A ladder of bounds on the lowest ¹Σ⁺, ³Σ⁺ and ³Π levels of NeC¹⁴⁺ at R = 0.25 bohr

Two electrons move in the continuum around fixed nuclei: Ne and C are a distance R apart, where R = 0.25. In atomic units Ĥ = h₁ + h₂ + 1/r₁₂, with h = −∇²/2 − 10/r_Ne − 6/r_C. Energies omit the nuclear repulsion, 60/0.25 = 240. The point group is C∞v, of whose rotations about the z axis only multiples of 45° are used to sort the states. In each of the sectors ¹Σ⁺ (totally symmetric), ³Σ⁺ and ³Π (transforming like x), the levels are E₀ ≤ E₁ ≤ …, with each multiplet counted once. Enclose E₀.

Bounds are rounded outwards (lower ones and ρ down, upper ones up). Percentage gaps come from the printed numbers.

The simplest bound unites the centres. With the hydrogen-like g_A = −∇²/2 − 16/r_A, h = (5/8)g_Ne + (3/8)g_C, so dropping the repulsion and filling each g's shells gives at least −256 for singlets (1s²) and −160 for triplets (1s 2s). The states of h below −10.6 are counted by the eigenvalues above 1 of its Birman–Schwinger kernel. Expanding that in 1300 Sturmians, with a bound on the rest, shows that eigenvalue number 15 is at most 0.906, so there are only 14: 6×σ + 3×π + δ. Gaussian orbitals |i⟩ approximate those, and 3×σ + 2×π more, marked °, allow for correlation. Bounds on their residuals prove h ≥ Σ eᵢ|i⟩⟨i| − 10.6(1 − P), where P projects on all 21. These are the main ones used below, with their radius about the centre of charge, their mean inverse distance from each kind of centre (which shows where they sit) and their e:

orbital | √⟨r²⟩ | ⟨1/r_Ne⟩ | ⟨1/r_C⟩ | e
1σ | 0.179 | 9.63 | 4.86 | −75.674
2σ | 0.290 | 4.68 | 6.45 | −40.629
1π | 0.399 | 3.23 | 2.95 | −27.728
3σ | 0.538 | 2.91 | 2.18 | −23.861
4σ | 0.76 | 1.89 | 2.20 | −15.998
5σ | 0.66 | 1.98 | 2.03 | −15.039
2π | 0.69 | 1.82 | 1.85 | −14.482
3π | 0.92 | 1.55 | 1.46 | −12.944
4π° | 0.49 | 3.38 | 4.17 | −2.736

¹Σ⁺ has 9·10/2 (σ⊗σ) + 5·6/2 (π⊗π) + 1·2/2 (δ⊗δ) = 61 configurations. ³Σ⁺ has 9·8/2 (σ⊗σ) + 5·4/2 (π⊗π) = 46 configurations. ³Π has 9·5 (σ⊗π) + 5·1 (π⊗δ) = 50 configurations. Without repulsion a configuration has its bare energy, the sum of its e. A state with an electron outside P is only known to lie above −75.674 − 10.6 = −86.274, a ceiling on every bound from these orbitals. Bazley's projection restores part of the repulsion: by Cauchy–Schwarz, 1/r₁₂ is at least the operator that is (Q r₁₂ Q)⁻¹ on a set Q of configurations and 0 elsewhere, so that replacement lowers every level.

Alone in Q, a configuration is lifted by 1/⟨r₁₂⟩, which is less than its true ⟨1/r₁₂⟩, while the others stay at their bare energies. The lowest few are:

sector | configuration | bare | ⟨r₁₂⟩ | bare + 1/⟨r₁₂⟩ | ⟨1/r₁₂⟩
¹Σ⁺ | (1σ)² | −75.674 − 75.674 = −151.348 | 0.2192 | −146.79 | 6.15
¹Σ⁺ | 1σ 2σ | −75.674 − 40.629 = −116.303 | 0.2882 | −112.83 | 4.84
¹Σ⁺ | 1σ 3σ | −75.674 − 23.861 = −99.535 | 0.5085 | −97.57 | 2.74
¹Σ⁺ | 1σ 4σ | −75.674 − 15.998 = −91.672 | 0.7352 | −90.31 | 1.85
³Σ⁺ | 1σ 2σ | −75.674 − 40.629 = −116.303 | 0.3610 | −113.53 | 3.21
³Σ⁺ | 1σ 3σ | −75.674 − 23.861 = −99.535 | 0.5194 | −97.61 | 2.26
³Σ⁺ | 1σ 4σ | −75.674 − 15.998 = −91.672 | 0.7386 | −90.32 | 1.64
³Σ⁺ | 1σ 5σ | −75.674 − 15.039 = −90.713 | 0.6345 | −89.14 | 1.90
³Π | 1σ 1π | −75.674 − 27.728 = −103.402 | 0.4195 | −101.02 | 2.83
³Π | 1σ 2π | −75.674 − 14.482 = −90.156 | 0.6668 | −88.66 | 1.78
³Π | 1σ 3π | −75.674 − 12.944 = −88.618 | 0.8781 | −87.48 | 1.44
³Π | 1σ 4π° | −75.674 − 2.736 = −78.410 | 0.4425 | −76.15 | 3.13

With Q made of all configurations of the lowest orbitals (11 s in all), each sector's first two levels are bounded as follows:

orbitals | size of Q in ¹Σ⁺ | E₀ ≥ | E₁ ≥ | size of Q in ³Σ⁺ | E₀ ≥ | E₁ ≥ | size of Q in ³Π | E₀ ≥ | E₁ ≥
1 | 1 | −146.786 | −116.303 | 0 | −116.303 | −99.535 | 0 | −103.402 | −90.156
2 | 3 | −146.634 | −112.725 | 1 | −113.534 | −99.535 | 0 | −103.402 | −90.156
4 | 4 | −146.606 | −112.722 | 1 | −113.534 | −99.535 | 2 | −101.016 | −90.156
5 | 7 | −146.495 | −112.715 | 3 | −113.490 | −97.602 | 3 | −100.991 | −90.156
7 | 16 | −146.466 | −112.572 | 10 | −113.434 | −97.588 | 5 | −100.990 | −90.156
14 | 28 | −146.426 | −112.562 | 18 | −113.420 | −97.517 | 21 | −100.891 | −88.644
17 | 39 | −146.356 | −112.215 | 27 | −113.328 | −97.506 | 32 | −100.873 | −88.521
21 | 61 | −145.868 | −111.976 | 46 | −113.187 | −97.348 | 50 | −100.696 | −88.489

For a normalized ψ of K symmetrized correlated Gaussians, λ = ⟨Ĥ⟩ is an upper bound and r = (Ĥ − λ)ψ is the residual. If λ < ρ ≤ E₁, then (Ĥ − E₀)(Ĥ − ρ) ≥ 0, which gives Temple's E₀ ≥ λ − ‖r‖²/(ρ − λ). Even with half its kinetic energy, h is certified to stay above −128. So with T the electrons' kinetic energy and any s > 0, Ĥ + c ≥ (T + s)/2 for c = 256 + s/2. Dividing the product by Ĥ + c discounts the residual's short wavelengths, and gives the weighted bound E₀ ≥ λ − μ(ρ + c)/(ρ − λ) for a certified μ ≥ 2⟨r|(T + s)⁻¹|r⟩. Both norms are rounded up far enough to cover the rounding of λ.

¹Σ⁺ has ρ = −111.98, s = 50 and c = 281:

K | λ | ‖r‖² | μ | Temple's bound | weighted bound | seconds
4 | −144.233 | 3450 | 2.18 | −251.2 | −155.658 | 0.2
8 | −145.086 | 2370 | 0.600 | −216.7 | −148.150 | 0.4
16 | −145.281 | 1050 | 0.118 | −176.9 | −145.880 | 0.9
32 | −145.3263 | 461 | 0.0128 | −159.2 | −145.3912 | 2.0
64 | −145.33086 | 187 | 0.00109 | −150.94 | −145.33639 | 5.0
128 | −145.331235 | 62.3 | 6.58×10⁻⁵ | −147.20 | −145.331569 | 14
256 | −145.3312554 | 38.7 | 9.39×10⁻⁶ | −146.50 | −145.3313030 | 47

In the last row ρ − λ = 33.3512554, so the weighted bound subtracts 9.39×10⁻⁶·169.02/33.3512554 ≤ 0.0000476.

³Σ⁺ has ρ = −97.35, s = 50 and c = 281:

K | λ | ‖r‖² | μ | Temple's bound | weighted bound | seconds
4 | −110.642 | 3170 | 3.61 | −349.2 | −160.520 | 0.2
8 | −112.285 | 2150 | 1.59 | −256.3 | −131.837 | 0.4
16 | −112.998 | 1370 | 0.269 | −200.6 | −116.156 | 0.8
32 | −113.098 | 614 | 0.0343 | −152.1 | −113.498 | 1.8
64 | −113.1116 | 184 | 0.00286 | −124.8 | −113.1450 | 4.8
128 | −113.11264 | 68.6 | 0.000282 | −117.47 | −113.11593 | 13
256 | −113.112735 | 39.8 | 5.87×10⁻⁵ | −115.64 | −113.113419 | 44

In the last row ρ − λ = 15.762735, so the weighted bound subtracts 5.87×10⁻⁵·183.65/15.762735 ≤ 0.000684.

³Π has ρ = −88.49, s = 50 and c = 281 (its Gaussians also reach ³Φ, which Bazley's bound puts above −86.274):

K | λ | ‖r‖² | μ | Temple's bound | weighted bound | seconds
4 | −99.403 | 2180 | 2.03 | −299.2 | −135.214 | 0.3
8 | −100.375 | 1220 | 0.436 | −203.1 | −107.438 | 0.7
16 | −100.577 | 641 | 0.0898 | −153.7 | −102.008 | 1.5
32 | −100.612 | 329 | 0.0128 | −127.8 | −100.816 | 3.3
64 | −100.6173 | 110 | 0.00181 | −109.69 | −100.6461 | 7.5
128 | −100.61787 | 46.6 | 0.000459 | −104.47 | −100.62516 | 19
256 | −100.61799 | 41.2 | 0.000119 | −104.02 | −100.61988 | 62

In the last row ρ − λ = 12.12799, so the weighted bound subtracts 0.000119·192.51/12.12799 ≤ 0.00189.

Here are the lower bounds together. In brackets is each one's gap to the best upper bound, relative to the ionization energy (the ion's ground energy, from a separate trial function, less this level's upper bound: −75.669 + 145.331 = 69.662 for ¹Σ⁺, −75.669 + 113.112 = 37.443 for ³Σ⁺, −75.669 + 100.617 = 24.948 for ³Π).

method | ¹Σ⁺ | ³Σ⁺ | ³Π
united centres | −256 (159%) | −160 (125%) | −160 (238%)
bare | −151.348 (8.6%) | −116.303 (8.5%) | −103.402 (11%)
Bazley, one configuration | −146.786 (2.1%) | −113.534 (1.1%) | −101.019 (1.6%)
Bazley, 21 orbitals | −145.868 (0.77%) | −113.187 (0.20%) | −100.696 (0.31%)
Temple | −146.50 (1.7%) | −115.64 (6.7%) | −104.02 (14%)
weighted | −145.3313030 (0.000068%) | −113.113419 (0.0018%) | −100.61988 (0.0076%)
E₀ ∈ | [−145.3313030, −145.3312554] | [−113.113419, −113.112735] | [−100.61988, −100.61799]

³Σ⁺ − ¹Σ⁺ is in [32.2178364, 32.2185680], and the first row whose bound on ³Σ⁺ proves that order is "bare". ³Π − ¹Σ⁺ is in [44.7113754, 44.7133130], and the first row whose bound on ³Π proves that order is "bare". Adding 240 for the centres puts ¹Σ⁺ above 94.668, at least 188.515 above separated ground-state Ne⁸⁺ + C⁶⁺ (at most −(10 − 5/16)² ≤ −93.847, by a screened 1s² trial function). Adding 240 for the centres puts ³Σ⁺ above 126.886, at least 194.886 above separated ground-state Ne⁹⁺ + C⁵⁺ (−50 − 18 = −68). The lowest triplet is ³Σ⁺, as the same methods give ³Π ≥ −100.61988, ³Δ ≥ −87.909 and at least −86.274 in every other sector. The last trial functions have these means, which are not bounds (Σ runs over the electrons, and equivalent centres are averaged):

state | kinetic energy | r₁₂ | 1/r₁₂ | Σ1/r_Ne | Σ1/r_C
¹Σ⁺ | 94.610 | 0.228 | 5.868 | 18.694 | 9.811
³Σ⁺ | 92.537 | 0.368 | 3.151 | 14.172 | 11.181
³Π | 69.973 | 0.434 | 2.731 | 12.692 | 7.733